Free energy of a spin-1 Heisenberg cluster of seven sites

Quantum spins a, b, c, d, e, f, g of size 1 have H = ΣJ S·S′ = −(a·b + a·f + c·d + d·e + d·f) + a·g + b·g + c·g + e·g + f·g. With ħ and Boltzmann's constant 1, bound F = −T ln Z at T = 2.

Bounds are rounded outwards (lower ones down, upper ones up), and the gaps between them come from the printed numbers.

There are 3⁷ = 2187 states. With X = S(S + 1) = 2, the means mₙ of Hⁿ over them are m₁ = 0, m₂ = ΣJ²XX′/3 = (5×2² + 5×2²)/3 = 40/3 and, with two triangles, abg and afg, m₃ = (2/3)ΣΠ(JX) − ΣJ³XX′/6 = (2/3)(−2×8) − 0/6 = −32/3. Exact integer traces give the next ones as 528, −31000/27, 886912/27, −9945992/81.

Adding angular momenta, −a·(b + f) ≥ −2, g·(a + b + c + e + f) ≥ −6 and −d·(c + e + f) ≥ −3, so H ≥ −11. Likewise −a·(b + f) ≤ 3, g·(a + b + c + e + f) ≤ 5 and −d·(c + e + f) ≤ 4, so H ≤ 12.

Z/2187 is the mean over the spectrum of φ(x) = exp(−(1/2)x), whose derivatives alternate in sign. A Gauss, Radau or Lobatto rule replaces the spectrum by a few weighted nodes with the same first K moments. It fixes none, one or both of those two ends as nodes, and the others are the roots of an orthogonal polynomial. By Hermite's remainder it overestimates Z if it has a node at −11, and otherwise underestimates it.
K = 2: Radau gives (40/403) φ(−11) + (363/403) φ(40/33) ≈ 24.29 + 0.49, so F ≥ −21.801.
   Radau gives (54/59) φ(−10/9) + (5/59) φ(12) ≈ 1.595 + 0.0002, so F ≤ −16.314.
K = 3: Lobatto gives 0.061169 φ(−11) + 0.8979 φ(18/89) + 0.04094 φ(12) ≈ 14.9676 + 0.8115 + 0.0001, so F ≥ −20.898.
   Gauss, from the roots of 15x² + 12x − 200, gives 0.44555 φ((−6 − 2√759)/15) + 0.5544 φ((−6 + 2√759)/15) ≈ 3.415 + 0.108, so F ≤ −17.899.
K = 4: Radau, from the roots of 1483x² − 3042x − 14648, gives 0.025852 φ(−11) + 0.5952 φ(−2.280) + 0.37897 φ(4.332) ≈ 6.326 + 1.861 + 0.043, so F ≥ −19.597.
   Radau, from the roots of 263x² + 787x − 2866, gives 0.31322 φ(−5.1206) + 0.6724 φ(2.128) + 0.01441 φ(12) ≈ 4.053 + 0.232 + 4×10⁻⁵, so F ≤ −18.290.
K = 5: Lobatto, from the roots of 52200x² − 907x − 537066, gives 0.018596 φ(−11) + 0.4702 φ(−3.199) + 0.5038 φ(3.216) + 0.007358 φ(12) ≈ 4.550 + 2.328 + 0.101 + 2×10⁻⁵, so F ≥ −19.267.
   Gauss, from the roots of x³ + 1.7078x² − 38.234x − 12.104, gives 0.13947 φ(−6.9549) + 0.6495 φ(−0.3130) + 0.2110 φ(5.560) ≈ 4.516 + 0.760 + 0.013, so F ≤ −18.711.
K = 6: Radau, from the roots of x³ − 2.669x² − 29.26x + 31.13, gives 0.011627 φ(−11) + 0.2667 φ(−4.792) + 0.5969 φ(1.006) + 0.1248 φ(6.455) ≈ 2.845 + 2.928 + 0.361 + 0.005, so F ≥ −19.010.
   Radau, from the roots of x³ + 4.665576x² − 29.38286x − 44.33581, gives 0.0931685 φ(−7.72595) + 0.57571 φ(−1.3124) + 0.3275 φ(4.373) + 0.003597 φ(12) ≈ 4.435 + 1.110 + 0.037 + 9×10⁻⁶, so F ≤ −18.819.

Twenty traces took 3 s. Gaps are relative to −T ln 2187 − F, which is 3.55 at the last row's midpoint, and some odd K are skipped.
K | F ≥ | F ≤ | gap
6 | −19.010 | −18.819 | 5.4%
7 | −18.962 | −18.900 | 1.7%
8 | −18.936 | −18.917 | 0.54%
9 | −18.9309 | −18.9264 | 0.13%
10 | −18.9289 | −18.9277 | 0.034%
12 | −18.928486 | −18.928439 | 0.0013%
14 | −18.9284708 | −18.9284693 | 4.2×10⁻⁵%
For the lower bound at K = 6, the bond-by-bond floor −15 gives −19.268, and the floor −10.94 from a certified diagonalization gives −19.007.

The susceptibility has χT = tr M²e^(−H/T)/Z, with M = ΣSᶻ. The same rules bound that trace, on the spectrum weighted by M², and it is divided by the opposite bound on Z. The mean of M² over all states is ΣX/3 = 14/3, that of M²H is (2/9)ΣJXX′ = 0, and higher powers of H give 1816/27, −880/9, 27416/9, −2636960/243. With K = 12:
T | F ≥ | F ≤ | χT ≥ | χT ≤
8 | −62.383 | −62.382 | 4.722 | 4.723
4 | −32.524 | −32.523 | 4.958 | 4.959
2 | −18.929 | −18.928 | 6.066 | 6.068
1 | −13.848 | −13.838 | 8.27 | 8.41
1/2 | −12.22 | −12.09 | 8.07 | 12.05